Stability against breakup of an exciton on a neutral double donor with hole mass 1 and electron mass 1

Five point charges move in continuous three-dimensional space, with H = Σ pᵢ²/2mᵢ + Σᵢ<ⱼ qᵢqⱼ/rᵢⱼ and ħ = 1. Particles 1 to 5 have charges +2, +1, −1, −1, −1 and masses ∞, 1, 1, 1, 1. E is the bottom of the spectrum. No exclusion principle is imposed, as if identical particles were bosons or all had different internal states. Labels such as 13 name groups of particles. Is there a bound state, and by how much?

All bounds are rounded outwards (lower ones down, upper ones up), with T and the required −V rounded up. Percentages come from the printed numbers and, except the first trial function's, are rounded down.

By the HVZ theorem the continuum starts at the lowest breakup into two fragments. A trial energy proves binding only against lower bounds on those. A fragment with no attraction counts as 0, and a pair with attraction −g/r and ν = 1/mᵢ + 1/mⱼ has −g²/(2ν). Triples are bounded below by a verified local energy (Barta) or by their pairs, and quadruples by a splitting into triples. Upper bounds come from Gaussians or from their own breakups. Rounded outwards:
13, 14, 15: g = 2, ν = 1, energy −2
23, 24, 25: g = 1, ν = 2, energy −0.25
123, 124, 125: [−2.0031, −2.0000], not shown to be below its pair 13
134, 135, 145: [−2.9118, −2.9037], at least 45% below its pair 13
234, 235, 245: [−0.2638, −0.2620], at least 4.8% below its pair 23
1234, 1235, 1245: [−2.9360, −2.9037]
1345: [−3.1742, −3.0511]
2345: [−0.3756, −0.2620]

The breakups, up to symmetry, are:
fragments | their charges | energy
134 + 25 | 0, 0 | [−3.1618, −3.1537]
1345 + 2 | −1, +1 | [−3.1742, −3.0511]
1234 + 5 | +1, −1 | [−2.9360, −2.9037]
234 + 15 | −1, +1 | [−2.2638, −2.2620]
123 + 45 | +2, −2 | [−2.0031, −2.0000]
2345 + 1 | −2, +2 | [−0.3756, −0.2620]
345 + 12 | −3, +3 | 0
The threshold is in [−3.1742, −3.1537]. If the lowest breakup has oppositely charged fragments, their 1/r tail binds them. So it's enough to get below the breakups whose fragments aren't oppositely charged, which lie at or above −3.1618 (134 + 25).

A first trial function is exp(−Σ aᵢⱼrᵢⱼ²), with a₁₃ = a₁₄ = a₁₅ = 0.48, a₂₃ = a₂₄ = a₂₅ = 0.023 and the rest zero. Its kinetic energy is (3/2)Σaν ≈ (3/2)(3 × 0.48 × 1 + 3 × 0.023 × 2) ≈ 2.37. Each ⟨1/r⟩ is √(8/(πΩ)), where Ω is the pair's resistance in a network of conductances aᵢⱼ: Ω₁₂ = 15.19, Ω₁₃ = Ω₁₄ = Ω₁₅ = 2.020, Ω₂₃ = Ω₂₄ = Ω₂₅ = 15.82, Ω₃₄ = Ω₃₅ = Ω₄₅ = 3.976. The potential energy is 2 × 0.4094 − 6 × 1.123 − 3 × 0.4012 + 3 × 0.8003 ≈ −4.72. The total, about −2.35, is 26% short of −3.1742.

Sums of such Gaussians, symmetrized and with every aᵢⱼ locally optimized as a random search adds terms, under a growing cap on their widths, give in ball arithmetic the upper bounds U. Margins are relative, and rounded down.
Gaussians | U | margin below −3.1742 | below −3.1537 (no proof) | seconds
1 | −2.94 | −7.38% | −6.78% | 0.02
4 | −3.25 | 2.38% | 3.05% | 0.1
12 | −3.31 | 4.27% | 4.95% | 0.7
35 | −3.3316 | 4.95% | 5.64% | 2.2
100 | −3.3346 | 5.05% | 5.73% | 8.5
300 | −3.3350 | 5.06% | 5.74% | 47

U first passes −3.1742 with four Gaussians. The system is bound, by at least 0.160. A separate splitting of H into triples gives E ≥ −3.858, so the binding energy is at most 0.705.

In the last trial state (⟨1/r⟩ is rounded so as to raise the energy, and ⟨r⟩ is uncertified):
pairs | qᵢqⱼ | ⟨1/r⟩ | ⟨r⟩ | ⟨r⟩ of the pair alone
12 | +2 | 0.44504 | 2.85 | –
13, 14, 15 | −2 | 1.3974 | 1.22 | 0.750
23, 24, 25 | −1 | 0.46292 | 2.95 | 3.00
34, 35, 45 | +1 | 0.73783 | 1.89 | –
Its potential energy is thus V ≤ −6.6695, and its kinetic energy is found to be T ≤ 0.15492/m₂ + 1.0601/m₃ + 1.0601/m₄ + 1.0601/m₅. For other masses the same state, best dilated, gives E ≤ −V²/(4T). That proves binding if it's below each breakup whose fragments don't have opposite charges, since a 1/r tail binds any that do. For a fragment of three or more, lighter particles keep the lower bound, and ones f times as heavy at worst multiply it by f. For example:
change | T | E ≤ | those breakups ≥ | verdict
m₂ × 0.5 | 3.4902 | −3.186 | −3.079 (134 + 25) | bound
m₂ × 0.9 | 3.3525 | −3.317 | −3.149 (134 + 25) | bound
m₂ × 1.1 | 3.3212 | −3.348 | −3.174 (134 + 25) | bound
m₂ × 2 | 3.2578 | −3.413 | −3.246 (134 + 25) | bound
m₃ × 0.5 | 4.3954 | −2.530 | −3.162 (134 + 25) | undecided
m₃ × 0.9 | 3.4531 | −3.220 | −3.162 (134 + 25) | bound
m₃ × 1.1 | 3.2389 | −3.433 | −3.453 (134 + 25) | undecided
m₃ × 2 | 2.8052 | −3.964 | −6.074 (134 + 25) | undecided
m₃, m₄ and m₅ × 0.5 | 6.5156 | −1.706 | −3.079 (134 + 25) | undecided
m₃, m₄ and m₅ × 0.9 | 3.6886 | −3.014 | −3.149 (134 + 25) | undecided
m₃, m₄ and m₅ × 1.1 | 3.0462 | −3.650 | −3.465 (134 + 25) | bound
m₃, m₄ and m₅ × 2 | 1.7451 | −6.372 | −6.157 (134 + 25) | bound
At the original masses it's enough that −V ≥ 6.5076 > √(4 × 3.3353 × 3.1742). The repulsions add up to at most 3.104 and can only raise thresholds, so they could all be 5.2% stronger.